Relaxation rate of a facilitated spin chain with a softened constraint

In equilibrium the sites of an infinite chain independently hold 0 or 1, with probabilities 1/2 and 1/2. Site i is redrawn at rate 1 if at least one of the sets {i − 1, i + 2} and {i − 2, i + 1, i + 2} holds only 1's, and at rate 1/10 otherwise. Bound the generator's gap Δ.

All bounds are rounded outwards (lower ones down, upper ones up). The percentage width comes from the printed bounds, as does the percentage after “at least”, which is rounded down.

Minus the generator is H = Σhᵢ, where hᵢ = g(1 − average over site i), and the rate g depends on the context, which is written with a dot for that site. Comparison with independent sites gives Δ ≥ 1/10.

On 2 free sites (in parentheses) between fixed ones, the nonzero blocks of H are
00(00,01,10,11)00 (and 4 more with this spectrum): [[2,−1,−1,0], [−1,2,0,−1], [−1,0,2,−1], [0,−1,−1,2]]/20, eigenvalues 0, 1/10 (×2), 1/5
00(00,01,10,11)01 (and 5 more with this spectrum): [[2,−1,−1,0], [−1,2,0,−1], [−1,0,11,−10], [0,−1,−10,11]]/20, characteristic polynomial x(10x − 1)(200x² − 240x + 31), eigenvalues 0, 1/10, (12 − √82)/20, (12 + √82)/20
01(00,01,10,11)10 (and 1 more with this spectrum): [[11,−1,−10,0], [−1,11,0,−10], [−10,0,11,−1], [0,−10,−1,11]]/20, eigenvalues 0, 1/10, 1, 11/10
01(00,01,10,11)11 (and 1 more with this spectrum): [[2,−1,−1,0], [−1,2,0,−1], [−1,0,2,−1], [0,−1,−1,2]]/2, eigenvalues 0, 1 (×2), 2
10(00,01,10,11)11: [[2,−1,−1,0], [−1,11,0,−10], [−1,0,11,−10], [0,−10,−10,20]]/20, characteristic polynomial x(20x − 11)(20x² − 33x + 4), eigenvalues 0, (33 − √769)/40, 11/20, (33 + √769)/40

On 3 free sites, the slowest blocks of H are
00(000,001,010,011,100,101,110,111)00: [[3,−1,−1,0,−1,0,0,0], [−1,3,0,−1,0,−1,0,0], [−1,0,3,−1,0,0,−1,0], [0,−1,−1,3,0,0,0,−1], [−1,0,0,0,3,−1,−1,0], [0,−1,0,0,−1,3,0,−1], [0,0,−1,0,−1,0,3,−1], [0,0,0,−1,0,−1,−1,3]]/20, eigenvalues 0, 1/10 (×3), 1/5 (×3), 3/10
00(000,001,010,011,100,101,110,111)01 (and 3 more with this spectrum): [[3,−1,−1,0,−1,0,0,0], [−1,3,0,−1,0,−1,0,0], [−1,0,12,−10,0,0,−1,0], [0,−1,−10,12,0,0,0,−1], [−1,0,0,0,3,−1,−1,0], [0,−1,0,0,−1,3,0,−1], [0,0,−1,0,−1,0,12,−10], [0,0,0,−1,0,−1,−10,12]]/20, characteristic polynomial x(10x − 1)²(5x − 1)(200x² − 240x + 31)(200x² − 280x + 57), eigenvalues 0, 1/10 (×2), (12 − √82)/20, 1/5, (14 − √82)/20, …

Upper bounds. A test function Σₓe^(ikx)uₓ gives Δ ≤ f/S, its Dirichlet form over its variance, per site. Below, [w] is 1 where the string w occurs and 0 elsewhere. For u = [000] at k = 0, f sums probability × rate × |change|² over one direction of each move that contributes: 00(1→0)00 1/32 × 1/20 × 9; 00(1→0)01 1/32 × 1/20 × 4; 00(1→0)1 1/16 × 1/20 × 1; 10(1→0)00 1/32 × 1/20 × 4; 10(1→0)01 1/32 × 1/20 × 1; 1(1→0)00 1/16 × 1/20 × 1. S is the Fourier sum of the covariances at all distances. The best few distinct bounds from each length of string, with k the best multiple of π/2 or π/3 for each u:
u | mean | covariance at distance 0, 1, … | k | S | f | Δ ≤
[0] | 1/2 | 1/4 | 0 | 1/4 | 61/640 | 61/160
[00] | 1/4 | 3/16, 1/16 | 0 | 5/16 | 51/640 | 51/200
[01] | 1/4 | 3/16, −1/16 | π | 5/16 | 39/320 | 39/100
[000] | 1/8 | 7/64, 3/64, 1/64 | 0 | 15/64 | 11/320 | 11/75
[010] | 1/8 | 7/64, −1/64, 1/64 | π | 11/64 | 1/20 | 16/55
[0000] | 1/16 | 15/256, 7/256, 3/256, 1/256 | 0 | 37/256 | 33/1280 | 33/185
[00000] | 1/32 | 31/1024, 15/1024, 7/1024, 3/1024, … | 0 | 83/1024 | 89/5120 | 89/415
[000001] | 1/64 | 63/4096, −1/4096, −1/4096, −1/4096, … | 0 | 53/4096 | 13/4096 | 13/53
Optimizing u on 2, 3, 7, 9 sites (2, 4, 64, 256 parameters, 0.5 s) gives Δ ≤ 0.254, 0.1398, 0.13508, 0.13505 at k = 0.

Lower bounds. Let εₘ be the least nonzero level of m consecutive terms with the worst fixed boundary. Terms more than 2 apart commute, so their products are ≥ 0, and ‖h‖ ≤ 1. Squaring the block and adding its translates, as Knabe did, then gives Δ ≥ (mεₘ − 2²)/(m − 2), which no length below makes positive. More flexibly, a semidefinite program makes Σᵢⱼhᵢhⱼ/(m − |i − j|) − γΣhᵢ/m + Y⊗1 − 1⊗Y ≥ 0 on the block, where Y acts on the excited states of m − 1 terms, within each class of strings that they connect. Over all translates Y cancels and only distant products are missing, so H² ≥ γH and Δ ≥ γ.
m | largest matrix | εₘ ≥ | that boundary | unknowns in Y | γ | seconds
3 | 8 | 1/10 | 00…00 | 96 | 0.0360 | 0.1
4 | 16 | 1/10 | 00…00 | 448 | 0.0961 | 0.1
5 | 32 | 1/10 | 00…00 | 1920 | 0.13470 | 3
6 | 64 | 1/10 | 00…00 | 7936 | 0.13494 | 90
7 | 128 | 0.099999 | 00…00 | – | not run | 0.1
8 | 256 | 0.099999 | 00…00 | – | not run | 0.7

What mattered at m = 5. Each version of that inequality is limited by a worst block state (uncertified), whose products at distance 0, 1, … add up to about the best γ, in units of its energy. With Y = 0 it has 1, 36, 37, 16, 10% of its energy on successive terms (averaged over degenerate states), whereas Y forces equal shares.
version | % of its energy in the leading contexts | products by distance | γ
Y = 0 | 10·11: 19, 01·11: 17, 11·11: 14, 10·10: 7, the rest: 43 | 0.6572, −0.0856, −0.5205, 0.0103, 0.0069 | 0.0683
no products beyond distance 2 | 01·10: 11, 01·11: 11, 10·10: 9, 11·10: 9, the rest: 60 | 0.378, −0.030, −0.243 | 0.105
full | 00·00: 27, 00·01: 15, 10·00: 13, 01·00: 12, the rest: 33 | 0.136, 0.005, −0.012, 0.003, 0.002 | 0.13470

So 0.13494 ≤ Δ ≤ 0.13505, a width of 0.081% of the upper bound. The level ε₈ ≤ 0.100001, with 20, ≈0, ≈0, ≈0, ≈0, ≈0, 40, 40% of its energy on successive terms (averaged over its degenerate states), lies at least 25% below Δ: the ends put it inside the bulk gap.